Casimir bounds for spins 1 on a 12-site fragment of the triangular lattice

All 12 sites have spin s = 1. H = Σ J Sᵢ·Sⱼ over 17 bonds:
J = 1 on 1–2, 2–3, 3–4, 3–5, 3–6, 4–6, 4–7, 5–6, 6–7, 6–9, 7–8, 7–9, 7–10, 8–10, 9–10, 10–11, 11–12
Bound E₀, the lowest of its 531,441 energies, by splitting H into solvable pieces.

Bounds are rounded outwards (lower ones down, upper ones up). Gaps, the slack and its shares come from the printed numbers.

If H is a sum of pieces, E₀ is at least the sum of their lowest eigenvalues. S(A) sums the spins on the sites A, so S(A)² = Σ s(s+1) + 2Σ Sᵢ·Sⱼ. Two such spins of sizes a and b, coupled to c (written a ⊗ b → c), have S(A)·S(B) = [c(c+1) − a(a+1) − b(b+1)]/2. Images are under (1 12)(2 11)(3 10)(4 9)(5 8)(6 7).

Minimizing each bond, E₀ ≥ −17×1×(1 + 1) = −34. That would need S₆·S(3,4,5,7,9) = −5×2 = −10, below its minimum −6.

A star is a site with some of its neighbours. A linear program shares the couplings among stars:
  0.5 S₆·S(3,4,5,7,9) ≥ −0.5×1×(5 + 1) = −3; likewise S₇·S(4,6,8,9,10)
  0.5 S₆·S(3,4,5,9) ≥ −0.5×1×(4 + 1) = −2.5; likewise S₇·S(4,8,9,10)
  S₃·S(2,4,5) ≥ −1×(3 + 1) = −4; likewise S₁₀·S(8,9,11)
  S₁·S₂ ≥ −1×(1 + 1) = −2; likewise S₁₁·S₁₂
Pairs in several pieces get their full J: 2×0.5 = 1 on 3–6, 4–6, 4–7, 5–6, 6–7 (and pairs equivalent by symmetry). So E₀ ≥ −2×3 − 2×2.5 − 2×4 − 2×2 = −23. No weights do better: ⟨Sᵢ·Sⱼ⟩ = −2 on 1–2, 3–4, 5–6, 7–8, 9–10, 11–12; −1 on 2–3, 3–5, 3–6, 4–6, 4–7, 6–7, 6–9, 7–9, 7–10, 8–10, 10–11 obeys all such inequalities at this energy. But it makes S(3,4,6)² = 6 + 2×(−2 − 2×1) = −2, below its minimum 0.

Adding triangles:
  S₂·S(1,3) ≥ −1×(2 + 1) = −3; likewise S₁₁·S(10,12)
  0.5 S(3,5,6)² ≥ 0; likewise S(7,8,10)²
  0.5 S₄·S(3,6) ≥ −0.5×1×(2 + 1) = −1.5; likewise S₉·S(7,10)
  0.5 S₄·S(3,7) ≥ −0.5×1×(2 + 1) = −1.5; likewise S₉·S(6,10)
  0.25 S(4,6,7)² ≥ 0; likewise S(6,7,9)²
Pairs in several pieces get their full J: 2×0.5 = 1 on 3–4, 4–6, 4–7, 6–7 (and pairs equivalent by symmetry). Subtract the squares' s(s+1) terms, 4.5×2 = 9. So E₀ ≥ −2×3 − 2×1.5 − 2×1.5 − 9 = −21. Bicliques such as S(3,6)·S(4,5) gain nothing.

S(A)², S(B)² and S(A)·S(B) commute, so mixed pieces are solvable too, bonded or not:
  S₄·S(3,6,7) + 0.25 S(3,6,7)² is least at 1 ⊗ 2 → 1: (−3) + 0.25×6 = −1.5 [2 images]
  S₂·S(1,3) ≥ −1×(2 + 1) = −3; likewise S₁₁·S(10,12)
  S₅·S(3,6) + 0.25 S(3,6)² is least at 1 ⊗ 2 → 1: (−3) + 0.25×6 = −1.5 [2 images]
  −0.5 S₃·S₇ ≥ −0.5×1×1 = −0.5; likewise S₆·S₁₀
Pairs in several pieces get their full J: 2×0.5 = 1 on 3–6, 6–7; 0.5 − 0.5 = 0 on 3–7 (and pairs equivalent by symmetry). Subtract the squares' s(s+1) terms, 2.5×2 = 5. So E₀ ≥ −2×1.5 − 2×3 − 2×1.5 − 2×0.5 − 5 = −18.

Any state's mean energy bounds E₀ from above. A collinear state with 2, 4, 5, 8, 9, 11 down frustrates 3–6, 6–7, 7–10 and gives −14×1 + 3×1 = −11. In a coupled state Sᵢ acts as gᵢS(A) (projection theorem), with g = 1 at first. Joining A to B adds the energy K times the product S(A)·S(B), where K = Σ J gᵢgⱼ over the bonds between them:
  Align S(1,3) to 2: g = 1/2.
  Align S(4,5) to 2: g = 1/2.
  Align S(10,12) to 2: g = 1/2.
  S(1,3) with S₂, 2 ⊗ 1 → 1: product (2 − 6 − 2)/2 = −3, K = 2×1×(1/2) = 1, energy −3; g scales by (6 − 3)/2 = 3/2 and −1/2.
  S(1,2,3) with S(4,5), 1 ⊗ 2 → 1: product (2 − 2 − 6)/2 = −3, K = 2×1×(1/2)×(3/4) = 0.75, energy −2.25; g scales by (2 − 3)/2 = −1/2 and 3/2.
  S(10,12) with S₁₁, 2 ⊗ 1 → 1: product (2 − 6 − 2)/2 = −3, K = 2×1×(1/2) = 1, energy −3; g scales by (6 − 3)/2 = 3/2 and −1/2.
  S(1…5) with S₉, 1 ⊗ 1 → 2: product (6 − 2 − 2)/2 = 1, K = 0, energy 0; g scales by 1/2 and 1/2.
  S₇ with S(10,11,12), 1 ⊗ 1 → 2: product (6 − 2 − 2)/2 = 1, K = 1×(3/4) = 0.75, energy 0.75; g scales by 1/2 and 1/2.
  S(7,10,11,12) with S₈, 2 ⊗ 1 → 1: product (2 − 6 − 2)/2 = −3, K = 1×(1/2) + 1×(3/8) = 0.875, energy −2.625; g scales by (6 − 3)/2 = 3/2 and −1/2.
  S(1…5,9) with S₆, 2 ⊗ 1 → 1: product (2 − 6 − 2)/2 = −3, K = 1×(−3/16) + 2×1×(3/8) + 1×(1/2) = 1.0625, energy −3.1875; g scales by (6 − 3)/2 = 3/2 and −1/2.
  S(1…6,9) with S(7,8,10,11,12), 1 ⊗ 1 → 0: product (0 − 2 − 2)/2 = −2, K = 2×1×(9/16)×(3/4) + 1×(−1/2)×(3/4) + 1×(3/4)×(3/4) = 33/32, energy −2.0625.
So E₀ ≤ −2×3 − 2.25 + 0.75 − 2.625 − 3.1875 − 2.0625 = −15.375, with S = 0.

method | certified E₀ | relative gap to −16.123
17 bonds | ≥ −34.000 | 111%
+ 86 stars | ≥ −23.000 | 43%
+ 6 triangles | ≥ −21.000 | 30%
+ 5 bicliques | ≥ −21.000 | 30%
8 pieces as above | ≥ −18.000 | 12%
best mixed pieces found on pairs, ≤ 6 connected sites, stars or bicliques (0.2 s) | ≥ −17.723 | 9.9%
SDP, ⟨O†O⟩ ≥ 0 for O linear in the spins (36 moments, <0.1 s) | ≥ −22.659 | 41%
SDP, O quadratic (1167 moments, 1 s) | ≥ −16.379 | 1.6%
collinear | ≤ −11.000 | 32%
coupled | ≤ −15.375 | 4.6%
matrix-product state (80 multiplets kept, S = 0, 0.6 s) | ≤ −16.123 | 0

Uncertified ⟨Sᵢ·Sⱼ⟩, averaged over images, in the matrix-product state (coupled state in brackets): −1.712 (−1.500) on 1–2, −1.189 (−1.500) on 2–3, −1.215 (−0.984) on 3–4, −1.283 (−1.125) on 3–5, 0.765 (0.656) on 3–6, −1.139 (−1.125) on 4–6, −1.188 (−1.172) on 4–7, −1.424 (−1.313) on 5–6, 0.648 (0.750) on 6–7. The last split's slack, −16.123 + 18 = 1.877, divides among its pieces by how far their means in that state (from unrounded correlations) exceed their minima:
piece | mean | minimum | share with images
S₄·S(3,6,7) + 0.25 S(3,6,7)² | −1.026 | −1.5 | 51%
−0.5 S₃·S₇ | −0.31 | −0.5 | 20%
S₅·S(3,6) + 0.25 S(3,6)² | −1.325 | −1.5 | 19%
S₂·S(1,3) | −2.901 | −3 | 11%
Rounding makes the shares total 101%.